Stability against breakup of t π⁺ K⁻ μ⁻

Four point charges move in continuous three-dimensional space, with H = Σ pᵢ²/2mᵢ + Σᵢ<ⱼ qᵢqⱼ/rᵢⱼ and ħ = 1. Particles 1 to 4 are t, K⁻, π⁺, μ⁻, with charges +1, −1, +1, −1 and masses 26.58, 4.672, 1.321, 1 in muon masses, so that energies are in muonic hartree. Only Coulomb forces act, and nothing decays. E is the bottom of the spectrum, at zero total momentum. Labels such as 12 name groups of particles. Is there a bound state, and by how much?

All bounds are rounded outwards (lower ones down, upper ones up). Percentages come from the printed numbers and, except the first trial function's, are rounded down.

By the HVZ theorem the continuum starts at the lowest breakup into two fragments. A trial energy proves binding only against lower bounds on those. A fragment with no attraction counts as 0, and a pair with attraction −g/r and ν = 1/mᵢ + 1/mⱼ has −g²/(2ν). Triples are bounded below by a verified local energy (Barta) or by their pairs. Upper bounds come from Gaussians or from their own breakups. Rounded outwards:
12 (t K⁻): g = 1, ν = 1/26.58 + 1/4.672, energy [−1.986782, −1.986781]
14 (t μ⁻): g = 1, ν = 1/26.58 + 1, energy [−0.481871, −0.481870]
23 (K⁻ π⁺): g = 1, ν = 1/4.672 + 1/1.321, energy [−0.514911, −0.514910]
34 (π⁺ μ⁻): g = 1, ν = 1/1.321 + 1, energy [−0.284576, −0.284575]
123 (t K⁻ π⁺): [−1.989780, −1.986781], not shown to be below its pair 12
124 (t K⁻ μ⁻): [−1.989980, −1.986781], not shown to be below its pair 12
134 (t π⁺ μ⁻): [−0.482645, −0.481870], not shown to be below its pair 14
234 (K⁻ π⁺ μ⁻): [−0.516055, −0.514910], not shown to be below its pair 23

The breakups are:
fragments | their charges | energy
12 + 34 | 0, 0 | [−2.271358, −2.271356]
124 + 3 | −1, +1 | [−1.989980, −1.986781]
123 + 4 | +1, −1 | [−1.989780, −1.986781]
14 + 23 | 0, 0 | [−0.996782, −0.996780]
234 + 1 | −1, +1 | [−0.516055, −0.514910]
134 + 2 | +1, −1 | [−0.482645, −0.481870]
13 + 24 | +2, −2 | 0
The lowest is 12 + 34.

A first trial function is exp(−Σ aᵢⱼrᵢⱼ²), with a₁₂ = 4.5, a₁₄ = 0.0018, a₂₃ = 0.0020, a₃₄ = 0.091 and the rest zero. Its kinetic energy is (3/2)Σaν ≈ (3/2)(4.5 × 0.2517 + 0.0018 × 1.038 + 0.0020 × 0.9710 + 0.091 × 1.757) ≈ 1.945. Each ⟨1/r⟩ is √(8/(πΩ)), where Ω is the pair's resistance in a network of conductances aᵢⱼ: Ω₁₂ = 0.2222, Ω₁₃ = 265.7, Ω₁₄ = 266.2, Ω₂₃ = 265.6, Ω₂₄ = 266.2, Ω₃₄ = 10.88. The potential energy is −3.385 + 0.09790 − 0.09781 − 0.09792 + 0.09781 − 0.4838 ≈ −3.869. The total, about −1.924, is 15% short of −2.271358.

Sums of such Gaussians, with every aᵢⱼ locally optimized as a random search adds terms, under a growing cap on their widths, give in ball arithmetic the upper bounds U. Margins are relative, and rounded down.
Gaussians | U | margin below −2.271358 | seconds
1 | −1.9251 | −15.3% | 0.06
3 | −2.1999 | −3.15% | 0.2
8 | −2.2649 | −0.285% | 0.6
20 | −2.270722 | −0.0281% | 1.4
60 | −2.271247 | −0.00489% | 2.9
200 | −2.271296 | −0.00273% | 11

The best U stays 6.0×10⁻⁵ above the fragments' upper bound, with ⟨r₂₄⟩ = 95 in the last trial state. So no binding is found, though these bounds don't exclude it. A separate splitting of H into triples gives E ≥ −2.2886, so the binding energy is at most 0.0173.